Temple's bound for LiH₃⁵⁺ as a fork

Nucleus 1 (charge 3) is at (0,0,0); nuclei 2,3 (charge 1) are at height z = 1.2, 1 from the z axis, at azimuths 0° and 180°; nucleus 4 (charge 1) is at (0,0,−2). They are held fixed. An electron in ℝ³, at distances r₁, …, r₄ from them, has H = −½Δ − 3/r₁ − 1/r₂ − 1/r₃ − 1/r₄ in atomic units. We enclose its ground energy E from a trial function's mean ⟨H⟩ and variance σ².

Bounds are rounded outwards (lower ones down, upper ones up), and gaps come from the printed numbers. Each basis's ⟨H⟩ and Eckart's numerator are rounded up, and ρ and Eckart's denominator down.

The point group C₂v makes the sites within {2,3} equivalent. The distances, which the sums use unrounded, are
site | to 1 | to 2 | to 3 | to 4 | others' charge/distance, summed | ⟨H⟩ in its 1s orbital
1 | 0 | 1.56 | 1.56 | 2 | 1.78 | −6.28
2 | 1.56 | 0 | 2 | 3.35 | 2.72 | −2.97
4 | 2 | 3.35 | 3.35 | 0 | 2.10 | −2.51

The ground state has no node, so the group leaves it unchanged, and all trial functions below are invariant too. If ρ is at most the next level of that symmetry, then ⟨(H−E)(H−ρ)⟩ ≥ 0, so E ≥ ⟨H⟩ − σ²/(ρ − ⟨H⟩) once ⟨H⟩ < ρ. Birman–Schwinger with N Sturmian shells on each of the 4 sites and a bounded tail certifies these floors under the first three such levels:
N | lowest | second | third | time
2 | −8.02 | −3.95 | −3.65 | 20 ms
4 | −6.72 | −3.31 | −2.87 | 20 ms
6 | −6.46 | −3.21 | −2.77 | 40 ms
8 | −6.37 | −3.19 | −2.74 | 80 ms
12 | −6.32 | −3.18 | −2.72 | 1.1 s
15 | −6.304 | −3.171 | −2.713 | 5.3 s
So take ρ = −3.18.

As a first trial function u, add up
2e^(−0.8r₁²) + 10e^(−4r₁²) + 8e^(−25r₁²).
With T = −½Δ and V = T − H, normalized u has ⟨T⟩ = 4.67, ⟨V⟩ = 10.90, ‖Tu‖² = 77.6, 2⟨Tu,Vu⟩ = 211.4 and ⟨V²⟩ = 193.0. So ⟨H⟩ is in [−6.23, −6.22] and σ² = ‖Hu‖² − ⟨H⟩² ≈ 77.6 − 211.4 + 193.0 − 38.7, from unrounded integrals, is at most 20.6, which gives E ≥ −6.23 − 20.6/3.04 ≥ −13.1.

Now give each site Gaussians with exponents 0.2×2.5ʲ, j = 0–31 for s, 1–10 for p, 1–6 for d and 2–4 for f, and keep their combinations of that symmetry; the interval integrals take 8.1 s. Temple uses the Ritz vector, and Lehmann's bound is Temple's maximized over the basis, which grows in j or in angular momentum, whichever gives the smaller σ². The split is the percentage of σ² within 0.04 of a site, from 0.04 to 0.4, and beyond 0.4 (uncertified).
basis | size | ⟨H⟩ | σ² ≤ | split | Temple | Lehmann | its gap/(−E)
s, j≤3 | 12 | −5.846 | 20.1 | 38/54/8 | −13.39 | −8.34 | 40%
s, j≤6 | 21 | −6.269 | 15.2 | 87/13/<1 | −11.19 | −7.87 | 25%
s, j≤10 | 33 | −6.282 | 3.07 | 98/1/1 | −7.28 | −6.94 | 10%
s, j≤15 | 48 | −6.282 | 0.344 | 93/1/6 | −6.40 | −6.39 | 1.7%
s, j≤20 | 63 | −6.2822 | 0.0556 | 59/6/35 | −6.301 | −6.299 | 0.27%
s, j≤25 | 78 | −6.28228 | 0.0265 | 14/13/73 | −6.2909 | −6.2888 | 0.10%
sp, j≤25 | 118 | −6.28555 | 0.00773 | 43/5/52 | −6.2881 | −6.2879 | 0.037%
spd, j≤25 | 160 | −6.28589 | 0.00399 | 83/3/14 | −6.2872 | −6.2872 | 0.021%
spd, j≤31 | 178 | −6.285897 | 0.000915 | 27/12/61 | −6.28620 | −6.28615 | 0.0040%
spdf, j≤31 | 202 | −6.285914 | 0.000531 | 44/12/44 | −6.28609 | −6.28607 | 0.0025%
In the last row Temple's bound is 0.000531/3.11 ≈ 0.00017 under ⟨H⟩, and beats the Sturmian floor −6.304.

Raising the top exponent from 1907 to 186265 divides σ² by 8.9 and lifts Temple's bound by 0.88, while the unrounded ⟨H⟩ moves by 6×10⁻⁵. A missing cusp costs variance in proportion to (charge × ψ)² at the site. The best ψ has |ψ| = 2.9 at {1}, |ψ| = 0.055 at {2,3} and |ψ| = 0.012 at {4}, which, counting every site, predicts shares of 100%, <1% and <1%; within 0.04 of the sites, the row s, j≤10 has 100%, <1% and <1%. In the row s, j≤3, Lehmann's vector cuts Temple's error, measured from −6.285914, 3.5-fold although only 36% of it is the wanted state; 30% is the last row's second Ritz state, at −3.17.

Leaving out some of the 202 functions moves the two unrounded bounds as follows:
left out | ⟨H⟩ rises by | Lehmann falls by
j>10 | 6.1×10⁻⁵ | 0.24
exponents up to 0.5 | 0.00074 | 0.00067
p | 0.0015 | 0.00053
d | 0.00030 | 0.00058
f | 1.7×10⁻⁵ | 7.9×10⁻⁵
those on {1} | 1.5 | 1.1
those on {2,3} | 0.00057 | 0.00050
those on {4} | 2.4×10⁻⁵ | 3.9×10⁻⁵

With ρ = −3.95 from N = 2, Temple's last gap would be 0.00023 in place of 0.00017. Lehmann's method with two levels under ρ = −2.72 gives E ≥ −6.28605. Its floor for the second level of this symmetry, with the second Ritz value, puts that level in [−3.16771, −3.16684], which is [3.1182, 3.1193] above E. By Eckart's inequality, at most (⟨H⟩ − E)/(ρ − E) ≤ 0.00014/3.10 ≤ 4.6×10⁻⁵ of the last Ritz vector's squared norm lies outside the true state. Altogether −6.28605 ≤ E ≤ −6.285914.